The 3dδ level of BBe⁸⁺ at R = 1.5 bohr

An electron in ℝ³ has H = −½Δ − 5/r_A − 4/r_B in atomic units, with A and B fixed 1.5 apart. In ξ = (r_A+r_B)/1.5 and η = (r_B−r_A)/1.5, 3dδ has axial angular momentum m = 2, no node in ξ and no node in η. We enclose the 3dδ eigenvalue E.

Bounds are rounded outwards (lower ones down, upper ones up). Gaps and percentages come from the printed numbers, unless stated otherwise.

At R = 0 the level is the 3d state of charge 9, at −9/2. At large R, 3dδ becomes A's n = 3 parabolic state with n₁ = 0, n₂ = 0, at −25/18.

With E = −(8/9)p², 2r_Ar_B(H−E) splits into
X = −∂(ξ²−1)∂ + 4/(ξ²−1) + p²(ξ²−1) − 13.5ξ on ξ > 1 and Y = −∂(1−η²)∂ + 4/(1−η²) + p²(1−η²) − 1.5η on |η| < 1.
Let α be X's lowest eigenvalue, and β Y's lowest. Both grow with p, and they cancel at the p of 3dδ. So any p and λ with α ≥ λ ≥ −β prove E ≥ −(8/9)p², and the reverse inequalities prove the reverse.

For a lower bound take p = 1.98 and λ = −9.2, and put ν = 13.5/2p = 75/22 and x = 3.96(ξ−1). Expand in Laguerre functions, f = x e^(−x/2) Σ cₖLₖ⁽²⁾(x), whose squared norms go as the binomials C(k+2,2). X is the diagonal 7.92(k+3/2) − ν(ν−1) − 13.5, plus D†D with D = x d/dx + x/2 − 53/22, minus 7.92/(x+7.92). D†D is a sum of squares that link neighbouring k. The last term is −1 plus more squares, since f²x/(x+7.92) is the minimum of (f−d)² + xd²/7.92 over a second series d with coefficients dₖ. Dropping the squares that reach k ≥ 2 can only lower X + 9.2. It leaves a diagonal tail ≥ 14.2 and this form, exact in the proof and rounded here:
−1.633c₀² + 18.86c₁² + (1.409c₀ + 3c₁)² + (c₀ − d₀)² + 3(c₁ − d₁)² + 0.3788(d₀ − d₁)².
Gaussian elimination, here and below on the exact form, gives the pivots 1.38 (d₀), 0.627 (c₀), 3.15 (d₁), 1.96 (c₁). Each negative one counts an eigenvalue under λ, and with no negative pivot, α ≥ −9.2.

On series Σ (2l+1)uₗPₗ⁽²⁾(η) of associated Legendre functions, Y − 9.2 has the form Σ C(l+2,4)[(2l+1)(l²+l−10.7)uₗ² + 1.5(l+3)(uₗ−uₗ₊₁)² + 3.9204(l+3)(l+4)(uₗ−uₗ₊₂)²/(2l+3)]. Dropping the squares that reach l ≥ 6 leaves a tail ≥ 31.3 and this symmetric 4×4 band matrix:
l | diagonal | to l+1 | to l+2 | pivot
2 | 0.8017 | −7.5 | −16.80 | 0.802
3 | 189.5 | −45 | −91.48 | 119
4 | 1475 | −157.5 | – | 780
5 | 7679 | – | – | 7484
With no negative pivot, β ≥ 9.2 and E ≥ −(8/9)(1.98)² ≥ −3.485.

For an upper bound keep every square, but set the coefficients with k ≥ 2 or l ≥ 6 to zero, which can only raise α and β. At p = 1.97, λ = −9.25 and ν = 675/197, X + 9.25 gives
−1.744c₀² + 18.41c₁² + (1.426c₀ + 3c₁)² + 3(0.4264c₁)² + (c₀ − d₀)² + 3(c₁ − d₁)² + 0.3807(d₀ − d₁)² + 1.523d₁²,
which is about −1.2 at (d₀, c₀, d₁, c₁) = (5, 7, 0, −1), so α < −9.25. Y − 9.25 gives Σ C(l+2,4)[(2l+1)(l²+l−10.75)uₗ² + 1.5(l+3)(uₗ−uₗ₊₁)² + 3.8809(l+3)(l+4)(uₗ−uₗ₊₂)²/(2l+3)], which is about −1109 at (u₂, u₃, u₄, u₅) = (100, 4, 1, 0). So β < 9.25 and E < −3.449.

Keeping N Laguerre and L Legendre terms, and tuning p, gives these bounds on E. The spreads are the distances between the two bounds on α, and on β, at the true p.
N | L | α spread | β spread | lower | upper | gap/(−E) | time
0 | 0 | – | – | −5.39 | none | – | 6 ms
2 | 2 | 0.01 | 3 | −4.53 | −3.45 | 31% | 8 ms
2 | 4 | 0.01 | 0.008 | −3.4650 | −3.4606 | 0.13% | 6 ms
3 | 6 | 6×10⁻⁵ | 4×10⁻⁶ | −3.461382 | −3.461367 | 0.00043% | 8 ms
4 | 6 | 1×10⁻⁶ | 4×10⁻⁶ | −3.4613722 | −3.4613709 | 3.8×10⁻⁵% | 7 ms
5 | 8 | 7×10⁻⁸ | 8×10⁻¹⁰ | −3.461371119 | −3.461371102 | 4.9×10⁻⁷% | 7 ms
The first row, with no squares, solves 6p + 6.75/p − 45.5625/p² = 10. With long cuts but one whole group of squares omitted, the bound is −4.52 without p²(1−η²) (31% too low), −3.79 without 1.5(1−η) (9.5% too low), −3.74 without D†D (8.0% too low) and −3.529 without the differences of the dₖ (2.0% too low).

Uncertified, the eigenfunctions of X and Y for 3dδ have ⟨ξ⟩ = 1.995, ⟨ξ²⟩ = 4.276, ⟨η⟩ = 0.090 and ⟨η²⟩ = 0.164. So ⟨1/r_A⟩ = (4/3)(1.995 + 0.090)/(4.276 − 0.164) = 0.676, ⟨1/r_B⟩ = (4/3)(1.995 − 0.090)/(4.276 − 0.164) = 0.618. Their unrounded values give ⟨−½Δ⟩ = 2.39 and, by the virial theorem, dE/dR = 0.71.

Going through the united atom's n = 3 shell, cuts that reach a gap of 0.01% before rounding give:
level | ξ, η nodes | p | N | L | E
3sσ | 2, 0 | 1.7 | 4 | 6 | [−2.6948, −2.6946]
3pσ | 1, 1 | 2.2 | 3 | 6 | [−4.2738, −4.2736]
3pπ | 1, 0 | 1.9 | 3 | 5 | [−3.0690, −3.0686]
3dσ | 0, 2 | 2.7 | 3 | 7 | [−6.3094, −6.3090]
3dπ | 0, 1 | 2.3 | 3 | 6 | [−4.5086, −4.5084]
3dδ | 0, 0 | 2.0 | 3 | 5 | [−3.4614, −3.4613]
This proves 3dσ < 3dπ < 3pσ < 3dδ < 3pπ < 3sσ.